Blume–Emery–Griffiths model on the triangular lattice, with J₁, J₃, K₁, h and D

The infinite triangular lattice consists of the integer points (x, y), with metric R² = x² + xy + y². Each site has a spin S = 0 or ±1, and H = Σ J SᵢSⱼ + Σ K Sᵢ²Sⱼ² + Σ D Sᵢ² − Σ h Sᵢ, counting each pair once, with couplings labelled by symmetry class.

class | R² | example | pairs per site
1 | 1 | (0,0) to (1,0) | 3
3 | 4 | (0,0) to (2,0) | 3

Bound the ground-state energy per site, E₀, for (J₁, J₃, K₁, h, D) = (3, 1, 1, 26, 2), (3, 1, −1, 2, 2), (3, 1, 3, 6, −1), (3, −2, 2, 10, 9), (5, −2, 5, 41, 1), (2, −1, −1, 5, 2) and (−10, 10, 8, 38, 25).

With spatial averages M = ⟨S⟩, Q = ⟨S²⟩, C = ⟨SᵢSⱼ⟩ and X = ⟨Sᵢ²Sⱼ²⟩, the energy per site is E = 3J₁C₁ + 3J₃C₃ + 3K₁X₁ − hM + DQ. An inequality that holds in every state of a small cluster can be averaged over all the cluster's symmetry images. That makes it a linear constraint on these moments in any configuration, periodic or not. Below, a, b, c, … are the values on a cluster's sites, in order, and brackets give the classes of their pairs. Each step adds a constraint that the last optimum violates, and minimizes E again. The steps were picked from a wider search, with the final certificate known.

For (3, 1, 1, 26, 2), E = −26M + 2Q + 9C₁ + 3C₃ + 3X₁. Term by term, E ≥ −38 at the moments (M, Q, C₁, C₃, X₁) = (1, 0, −1, −1, 0).
On the site a (0,0), the integer N = a has ⟨N⟩ = M and ⟨N²⟩ = Q, so N(N−1) ≥ 0 gives L₁ = −M + Q ≥ 0. It was −1 at the last optimum; now linear programming gives E ≥ −36 at (1, 1, −1, −1, 0).
On (0,0), (1,0) [in class 1], (a+b−1)(a+b−2) ≥ 0 gives L₂ = 1 − 3M + Q + C₁ ≥ 0. It was −2; now E ≥ −56/3 at (1/3, 1, −1, −1, 0).
On the sites of L₂, (a+b)(a+b−1) ≥ 0 gives L₃ = −M + Q + C₁ ≥ 0. It was −1/3; now E ≥ −37/2 at (1/2, 1, −1/2, −1, 0).
On (0,0), (2,0) [in class 3], (a+b−1)(a+b−2) ≥ 0 gives L₄ = 1 − 3M + Q + C₃ ≥ 0. It was −1/2; now E ≥ −17 at (1/2, 1, −1/2, −1/2, 0).
On the sites of L₂, −a² − b² + a²b² ≥ −1 in all 3² states, so L₅ = 1 − 2Q + X₁ ≥ 0. It was −1; now E ≥ −14 at (1/2, 1, −1/2, −1/2, 1).
On the sites of L₂, −a − b + a² + b² + ab − a²b² ≥ 0 in all 3² states, so L₆ = −2M + 2Q + C₁ − X₁ ≥ 0. It was −1/2; now E ≥ −12 at (1/2, 1/2, 0, 0, 0).
On the equilateral triangle a (0,0), b (1,0), c (0,1) [all pairs in class 1], (a+b+c−1)(a+b+c−2) ≥ 0 gives L₇ = 2 − 9M + 3Q + 6C₁ ≥ 0. It was −1; now E ≥ −11 at (2/3, 2/3, 1/3, 1/3, 1/3).
The certificate is E + 11 = 2L₂ + 3L₄ + 4L₅ + L₆ + L₇, in which no term is negative. From above, a search of periodic cells suggests S = 0 where x − y ≡ 0 mod 3; otherwise S = +1 (3-site √3×√3 cell). Per cell SᵢSⱼ sums to 3 over 9 and 3 over 9 pairs, which matches the optimum, so E₀ = −11.
Relative to the ordering energy (a uniformly random configuration’s energy minus this one’s), 8/3 + 11 = 41/3, the gap went 198%, 183%, 56%, 55%, 44%, 22%, 7.3%, 0, and dropping one constraint reopens it to 29% (L₄), 24% (L₅), 1.6% (L₆) or 7.3% (L₇). Dropping just L₂ costs nothing. For general couplings the multipliers are (6K₁ + h + D − 6J₁ − 12J₃)/2 on L₂, 3J₃ on L₄, (h − 12K₁ − 3D)/2 on L₅, (h − 18K₁ − 3D)/2 on L₆ and (6J₁ + 6J₃ + 6K₁ − h + D)/6 on L₇. Varying h alone, the proof holds for 24 ≤ h ≤ 32. Above 32 the structure is beaten by S = +1 everywhere, with moments (1, 1, 1, 1, 1).

For (3, 1, −1, 2, 2), E = −2M + 2Q + 9C₁ + 3C₃ − 3X₁. With L₁ to L₇, E ≥ −13 at (−1/6, 5/6, −1, −1, 1).
On the sites of L₇, (a+b+c)(a+b+c+1) ≥ 0 gives L₈ = M + Q + 2C₁ ≥ 0. It was −4/3; now E ≥ −115/12 at (1/6, 1, −7/12, −1, 1).
On the sites of L₄, −a − b + ab ≥ −1 in all 3² states, so L₉ = 1 − 2M + C₃ ≥ 0. It was −1/3; now E ≥ −103/12 at (1/6, 1, −7/12, −2/3, 1).
On the sites of L₇, (a+b+c)(a+b+c−1) ≥ 0 gives L₁₀ = −M + Q + 2C₁ ≥ 0. It was −1/3; now E ≥ −17/2 at (0, 1, −1/2, −1, 1).
On (0,0), (2,0), (0,2) [all pairs in class 3], (a+b+c)(a+b+c−1) ≥ 0 gives L₁₁ = −M + Q + 2C₃ ≥ 0. It was −1; now E ≥ −7 at (0, 1, −1/2, −1/2, 1).
On the sites of L₇, 2a² + 2b² + 2c² + 3ab + 3ac + 3bc − a²b² − a²c² − b²c² ≥ 0 in all 3³ states, so L₁₂ = 2Q + 3C₁ − X₁ ≥ 0. It was −1/2; now E ≥ −17/3 at (1/3, 1, −1/3, −1/3, 1).
The certificate is E + 17/3 = (1/2)L₁₀ + (3/2)L₁₁ + (8/3)L₁₂ + (16/3)(1 − Q) + (1/3)(1 − X₁). Take S = −1 where x − y ≡ 0 mod 3; otherwise S = +1 (3-site √3×√3 cell). Per cell SᵢSⱼ sums to −3 over 9 and −3 over 9 pairs, which matches the optimum, so E₀ = −17/3.
Relative to the ordering energy, 17/3, the gap went 129%, 69%, 51%, 50%, 24%, 0, and dropping one constraint reopens it to 24% (L₁₁) or 24% (L₁₂). Dropping just L₁₀ costs nothing. For general couplings the multipliers are (2h − 3J₃)/2 on L₁₀, 3J₃/2 on L₁₁, (3J₁ + 3J₃ − 2h)/3 on L₁₂, (6J₁ + 6J₃ − h − 3D)/3 on (1 − Q) and (2h − 3J₁ − 3J₃ − 9K₁)/3 on (1 − X₁). Varying J₃ alone, the proof holds for 0 ≤ J₃ ≤ 4/3.

For (3, 1, 3, 6, −1), E = −6M − Q + 9C₁ + 3C₃ + 9X₁. With L₁ to L₁₂, E ≥ −7/2 at (1/3, 1/2, −1/12, −1/12, 0).
On the sites of L₂, ab + a²b² ≥ 0 in all 3² states, so L₁₃ = C₁ + X₁ ≥ 0. It was −1/12; now E ≥ −3 at (7/18, 1/2, 0, −1/18, 0).
On the sites of L₇, −a² − b² − c² + a²b² + a²c² + b²c² ≥ −1 in all 3³ states, so L₁₄ = 1 − 3Q + 3X₁ ≥ 0. It was −1/2; now E ≥ −7/3 at (1/3, 1/3, 0, 0, 0).
The certificate is E + 7/3 = (1/3)L₇ + (3/2)L₁₀ + (3/2)L₁₁ + 4L₁₃ + (5/3)L₁₄. Take S = +1 where x − y ≡ 0 mod 3; otherwise S = 0 (3-site √3×√3 cell). Per cell SᵢSⱼ sums to 0 over 9 and 0 over 9 pairs, which matches the optimum, so E₀ = −7/3.
Relative to the ordering energy, 10/3 + 7/3 = 17/3, the gap went 21%, 12%, 0, and dropping one constraint reopens it to 5.9% (L₁₀), 24% (L₁₁) or 12% (L₁₄). Dropping just L₇ or L₁₃ costs nothing. As X₁ = (1/6)L₇ − (3/2)L₁₀ + 2L₁₃ − (1/3)L₁₄, and X₁ ≥ 0 always, any configuration within ε of E₀ has 0 ≤ X₁ ≤ (1/2)ε.

For (3, −2, 2, 10, 9), E = −10M + 9Q + 9C₁ − 6C₃ + 6X₁. With L₁ to L₁₄, E ≥ −19/3 at (1/3, 1/3, 0, 1, 0).
On the sites of L₄, (a−b)(a−b−1) ≥ 0 gives L₁₅ = Q − C₃ ≥ 0. It was −2/3; now E ≥ −7/3 at (1/3, 1/3, 0, 1/3, 0).
On a (0,0), b (1,0), c (2,0), d (0,1), e (1,1), add these lines, whose means follow the arrows:
  −(a + c) − 2(b + d + e) → −8M
  a² + c² − 2(b² + d² + e²) → −4Q
  2(ad + bd + be + ce + de) + ab + bc → 12C₁
  −4ac → −4C₃
  2(a²d² + b²d² + b²e² + c²e² + d²e²) + a²b² + b²c² → 12X₁
Over 3⁵ states the least sum is −4, so L₁₆ = 1 − 2M − Q + 3C₁ − C₃ + 3X₁ ≥ 0. It was −1/3; now E ≥ −7/4 at (1/4, 1/4, 0, 1/4, 0).
The certificate is E + 7/4 = (37/8)L₁ + (15/8)L₁₀ + (17/4)L₁₅ + (7/4)L₁₆ + (3/4)X₁. Take S = +1 at (0,0); otherwise S = 0, with periods (2,0), (0,2) (4-site 2×2 cell). Per cell SᵢSⱼ sums to 0 over 12 and 3 over 12 pairs, which matches the optimum, so E₀ = −7/4.
Relative to the ordering energy, 26/3 + 7/4 = 125/12, the gap went 44%, 5.6%, 0, and dropping one constraint reopens it to 41% (L₁₅) or 5.6% (L₁₆). Dropping just L₁ or L₁₀ costs nothing. The simpler choice of S = +1 where y ≡ 0 mod 2; otherwise S = 0 (2-site cell) has moments (1/2, 1/2, 1/6, 1/2, 1/6), so the certificate's nonzero terms are L₁₀ = 1/3 and X₁ = 1/6, and it lies (15/8)·(1/3) + (3/4)·(1/6) = 3/4 above the lower bound.

For (5, −2, 5, 41, 1), E = −41M + Q + 15C₁ − 6C₃ + 15X₁. With L₁ to L₁₆, E ≥ −62/3 at (2/3, 2/3, 1/3, 2/3, 1/3).
On the sites of L₁₆, add:
  −2(a + c) − 4(b + d + e) → −16M
  −4(b² + d² + e²) → −12Q
  2(ad + bd + be + ce + de) + ab + bc → 12C₁
  −4ac → −4C₃
  2(a²d² + b²d² + b²e² + c²e² + d²e²) + a²b² + b²c² → 12X₁
Over 3⁵ states the least sum is −12, so L₁₇ = 3 − 4M − 3Q + 3C₁ − C₃ + 3X₁ ≥ 0. It was −1/3; now E ≥ −39/2 at (3/4, 3/4, 1/2, 3/4, 1/2).
The certificate is E + 39/2 = (27/2)L₁ + (9/2)L₂ + (9/2)L₅ + (5/2)L₁₅ + (7/2)L₁₇. Take S = 0 at (0,0); otherwise S = +1, with periods (2,0), (0,2) (4-site 2×2 cell). Per cell SᵢSⱼ sums to 6 over 12 and 9 over 12 pairs, which matches the optimum, so E₀ = −39/2.
Relative to the ordering energy, 22/3 + 39/2 = 161/6, the gap went 4.3%, 0, and dropping one constraint reopens it to 3.4% (L₁), 5.6% (L₅), 1.9% (L₁₅) or 4.3% (L₁₇). Dropping just L₂ costs nothing. The simpler choice of S = 0 where x − y ≡ 0 mod 3; otherwise S = +1 (3-site √3×√3 cell) has moments (2/3, 2/3, 1/3, 1/3, 1/3), so the certificate's nonzero term is L₁₅ = 1/3, and it lies (5/2)·(1/3) = 5/6 above the lower bound.

For (2, −1, −1, 5, 2), E = −5M + 2Q + 6C₁ − 3C₃ − 3X₁. With L₁ to L₁₇, E ≥ −191/26 at (4/13, 25/26, −4/13, 25/26, 1).
On a (1,−1), b (0,0), c (1,0), d (2,0), e (0,1) [ab, ac, bc, be, cd, ce in class 1; ad, ae, de in a further class 2, with R² = 3; bd in 3], N = 2a+3b+2c−d+2e has ⟨N⟩ = 8M and ⟨N²⟩ = 22Q + 48C₁ − 6C₃, so (N−2)(N−3) ≥ 0 gives L₁₈ = 3 − 20M + 11Q + 24C₁ − 3C₃ ≥ 0. It was −37/13; now E ≥ −27/4 at (5/12, 1, −1/9, 1, 1).
On a (1,−1), b (0,0), c (1,0), d (2,0), e (0,1), add:
  d − 2(a + c + e) − 3b → −8M
  3b² + 2(a² + c² + e²) + d² → 10Q
  3(ab + bc + be) + 2(ac + ce) − cd → 12C₁
  −2bd → −2C₃
  b²c² − (a²b² + a²c² + b²e² + c²d² + c²e²) → −4X₁
  2ae − (ad + de) → 0, in class 2
Over 3⁵ states the least sum is 0, so L₁₉ = −4M + 5Q + 6C₁ − C₃ − 2X₁ ≥ 0. It was −1/3; now E ≥ −13/2 at (1/2, 1, 0, 1, 1).
The certificate is E + 13/2 = (3/4)L₆ + (7/8)L₁₉ + (31/8)(1 − Q) + (17/8)(1 − C₃) + (1/2)(1 − X₁). Take S = −1 at (0,0); otherwise S = +1, with periods (2,0), (0,2) (4-site 2×2 cell). Per cell SᵢSⱼ sums to 0 over 12 and 12 over 12 pairs, which matches the optimum, so E₀ = −13/2.
Relative to the ordering energy, 13/2, the gap went 13%, 3.8%, 0, and dropping one constraint reopens it to 3.8% (L₁₉). Dropping just L₆ costs nothing. As C₁ = −(1/2)L₆ + (1/4)L₁₉ + (1/4)(1 − Q) − (1/4)(1 − C₃), any configuration within ε of E₀ has −(2/3)ε ≤ C₁ ≤ (2/7)ε.

For (−10, 10, 8, 38, 25), E = −38M + 25Q − 30C₁ + 30C₃ + 24X₁. With L₁ to L₁₉, E ≥ −103/3 at (1/3, 1/3, 1, 0, 0).
On the sites of L₂, −ab + a²b² ≥ 0 in all 3² states, so L₂₀ = −C₁ + X₁ ≥ 0. It was −1; now E ≥ −25/2 at (1/2, 1/2, 1, 0, 1).
On the sites of L₂, (a−b)(a−b−1) ≥ 0 gives L₂₁ = Q − C₁ ≥ 0. It was −1/2; now E ≥ −19/2 at (1/2, 1/2, 1/2, 0, 1/2).
On the sites of L₁₁, (a+b+c−1)(a+b+c−2) ≥ 0 gives L₂₂ = 2 − 9M + 3Q + 6C₃ ≥ 0. It was −1; now E ≥ −19/3 at (1/3, 1/3, 1/3, 0, 1/3).
On a (0,0), b (1,0), c (2,0), d (0,2) [ab, bc in 1; bd in 2; ac, ad, cd in 3], N = a−b+c+d has ⟨N⟩ = 2M and ⟨N²⟩ = 4Q − 4C₁ + 6C₃ − 2C₂, so N(N−1) ≥ 0 gives −M + 2Q − 2C₁ + 3C₃ − C₂ ≥ 0. On a (0,−1), b (0,0), c (1,0), d (2,0), e (−1,1) [ab, bc, be, cd in 1; ac, ae, ce in 2; bd in 3; ad, de in a further class 4, with R² = 7], N = a−b+c−d+e has ⟨N⟩ = M and ⟨N²⟩ = 5Q − 8C₁ + 2C₃ + 6C₂ − 4C₄, so N(N−1) ≥ 0 gives −M + 5Q − 8C₁ + 2C₃ + 6C₂ − 4C₄ ≥ 0. On a (0,0), b (1,0), c (2,0), d (−1,2), e (1,2) [ab, bc in 1; ad, ce in 2; ac, bd, be, de in 3; ae, cd in 4], N = a+b+c+d+e has ⟨N⟩ = 5M and ⟨N²⟩ = 5Q + 4C₁ + 8C₃ + 4C₂ + 4C₄, so (N−1)(N−2) ≥ 0 gives 2 − 15M + 5Q + 4C₁ + 8C₃ + 4C₂ + 4C₄ ≥ 0. Adding these three with weights 10, 1 and 1 cancels C₂ and C₄ and leaves 2 − 26M + 30Q − 24C₁ + 40C₃ ≥ 0, or L₂₃ = 1 − 13M + 15Q − 12C₁ + 20C₃ ≥ 0. It was −7/3; now E ≥ −31/6 at (1/3, 1/3, 5/36, 0, 5/36).
The certificate is E + 31/6 = (15/2)L₁ + 3L₁₁ + 24L₂₀ + (7/3)L₂₂ + (1/2)L₂₃. Take S = +1 at (0,0), (1,2), (0,3), (1,3); otherwise S = 0, with periods (2,2), (−2,4) (12-site 2√3×2√3 cell). Per cell SᵢSⱼ sums to 5 over 36 and 0 over 36 pairs, which matches the optimum, so E₀ = −31/6.
Relative to the ordering energy, 82/3 + 31/6 = 65/2, the gap went 90%, 23%, 13%, 3.6%, 0, and dropping one constraint reopens it to 1.4% (L₁₁), 20% (L₂₀), 7.2% (L₂₂) or 3.6% (L₂₃). Dropping just L₁ costs nothing. For general couplings the multipliers are (5J₁ − 6J₃ + 5K₁ + 4D)/4 on L₁, (11J₁ + 6J₃ + 11K₁ − 2h + 2D)/4 on L₁₁, 3K₁ on L₂₀, (2h − J₁ − K₁ − 2D)/12 on L₂₂ and (−J₁ − K₁)/4 on L₂₃. Varying h alone, the proof holds for 24 ≤ h ≤ 44.

The searches whose results were kept took 0.5 s.